The best order of 8 unequal ions on a ring

8 classical particles move on a circle of radius 1: 3 of kind A (charge q = 2), 4 of kind B (charge q = 3) and 1 of kind C (charge q = 6). A pair at chord distance r adds qq′/r. Find the order in the ground state, and enclose its energy E₀.

Bounds, including the cost of other orders, are rounded outwards (lower ones down, upper ones up), and the closest rival's energy down and its slack up. Percentages come from the printed bounds.

Clusters first. Each pair is best off diametrically opposite, which gives AA 3 × 2, AB 12 × 3, AC 3 × 6, BB 6 × 4.5, BC 4 × 9. So E₀ ≥ 123. The sum of a triple's three such pair energies has the minimum (certified as below) AAA 6.928 (×1), AAB 9.206 (×12), AAC 15.816 (×3), ABB 12.079 (×18), ABC 20.409 (×12), BBB 15.588 (×4), BBC 25.733 (×6). Each pair lies in 6 triples, and dividing the total by 6 gives E₀ ≥ 140.65. The 70 clusters of 4, divided by 15, give 154.61. The 56 clusters of 5, divided by 20, give 166.22.

In a fixed cyclic order a pair's angle θ stays between 0 and 2π, and with r = 2 sin(θ/2) its energy has a second derivative of at least (1/8)qq′. Under shifts δ with Σqδ = 0, the pairs' Taylor terms ½ × (1/8)qq′(δ − δ′)² add up to (3/2)Σqδ², as Σq = 24. So trial angles with net torques G (per radian) bound their whole order by E ≥ E_trial − Σ (1/6)G²/q. Take ABABBBAC at 0, 40.71, 80.6, 120.48, 166.14, 212.05, 253, 306.55 degrees. For each later particle, a row gives the distance, the pair energy and the torque on that particle, each calculated from the angles.
A₁ | 0.6957, 8.6247591, 11.62357 | 1.2936, 3.0921948, 1.8231 | 1.7362, 3.4557745, 0.98797 | 1.9854, 3.0220784, 0.18366 | 1.9223, 3.1212891, −0.44824 | 1.6077, 2.4880051, −0.92051 | 0.8994, 13.3419682, −13.24937
B₂ | 0.6822, 8.7946121, 12.11768 | 1.2825, 7.0175574, 4.19869 | 1.7775, 5.0633636, 1.30586 | 1.9943, 4.5128809, 0.17085 | 1.9211, 3.1231747, −0.45206 | 1.4646, 12.2899572, −5.71427
A₃ | 0.6821, 8.7967275, 12.12389 | 1.3581, 4.4178911, 2.38795 | 1.8232, 3.2909794, 0.7421 | 1.9956, 2.0044068, 0.06657 | 1.8414, 6.5169559, −1.38146
B₄ | 0.776, 11.5979914, 13.77507 | 1.4335, 6.2785319, 3.0544 | 1.8308, 3.2773212, 0.72069 | 1.9972, 9.0126413, −0.23893
B₅ | 0.78, 11.5382235, 13.62091 | 1.3749, 4.3638404, 2.3049 | 1.8818, 9.5652048, 1.72137
B₆ | 0.6996, 8.5763625, 11.48454 | 1.4686, 12.2561952, 5.66476
A₇ | 0.901, 13.3188887, 13.19776
particle | G | slack
A₁ | −0.00018 | 2.7×10⁻⁹
B₂ | −0.00318 | 5.6×10⁻⁷
A₃ | 0.00173 | 2.5×10⁻⁷
B₄ | −0.00068 | 2.6×10⁻⁸
B₅ | 0.00536 | 1.6×10⁻⁶
B₆ | −0.00928 | 4.8×10⁻⁶
A₇ | 0.00637 | 3.4×10⁻⁶
C₈ | −0.00014 | 5.4×10⁻¹⁰
The rows' pair energies sum to 37.1460692 + 40.8015459 + 25.0269607 + 30.1664858 + 25.4672687 + 20.8325577 + 13.3188887. The minimum for ABABBBAC is therefore in [192.759766, 192.759777].

trial for ABABBBAC | lower | upper | gap/E₀
equal spacing | 178 | 195 | 8.8%
equilibrium rounded to 5° | 190.4 | 193.0 | 1.3%
equilibrium rounded to 1° | 192.64 | 192.77 | 0.067%
equilibrium rounded to 0.1° | 192.75916 | 192.75987 | 0.00037%
Measured from the final upper bound, the cluster bounds leave 36%, 27%, 20% and 14%.

The closest rival, ABBABBAC, taken at 0, 40.91, 86.6, 126.47, 166.34, 212.03, 252.94, 306.47, has the torques 0.0008, 0.0047, −0.0056, 0, 0.0056, −0.0047, −0.0008, 0, so it can't go below its energy less its slack, 192.76158 − 0.00001 = 192.76157. Certifying all 19 orders (up to rotation and reflection) at their equilibria, in interval arithmetic, took 0.06 s. The table has the lowest 14 and the highest two.
rank | order | spacings, each to the nearest degree | E, at least
1 | ABABBBAC | 41, 40, 40, 46, 46, 41, 54, 53 | 192.759775
2 | ABBABBAC | 41, 46, 40, 40, 46, 41, 54, 54 | 192.76158
3 | AABBBBAC | 35, 40, 46, 46, 46, 41, 54, 53 | 192.7704
4 | ABABBABC | 41, 40, 40, 45, 40, 41, 60, 54 | 192.863
5 | ABABBACB | 40, 40, 40, 46, 41, 54, 60, 40 | 192.870
6 | AABBBABC | 35, 40, 46, 46, 40, 41, 60, 53 | 192.871
7 | ABABABBC | 41, 40, 40, 40, 40, 46, 60, 54 | 192.891
8 | AABBABBC | 35, 40, 45, 40, 40, 46, 60, 53 | 192.894
9 | AABBBACB | 34, 40, 46, 46, 41, 54, 60, 40 | 192.906
10 | AABABBBC | 35, 40, 40, 40, 46, 47, 60, 53 | 192.907
11 | AABBACBB | 34, 39, 46, 41, 54, 60, 46, 40 | 192.936
12 | AABACBBB | 34, 39, 41, 53, 60, 47, 46, 39 | 192.941
13 | AAABBBBC | 35, 34, 39, 46, 46, 47, 60, 53 | 192.950
14 | ABABABCB | 40, 40, 40, 40, 40, 60, 60, 40 | 192.981
18 | AAABBBCB | 34, 34, 39, 46, 47, 60, 60, 40 | 193.101
19 | AAABBCBB | 34, 34, 39, 46, 60, 60, 46, 39 | 193.127
The first equilibrium's energy is at most 192.759776. So 192.759775 ≤ E₀ ≤ 192.759776, and the ground state is ABABBBAC. Any inequivalent order costs at least 0.0018 more, about 0.00093% of E₀.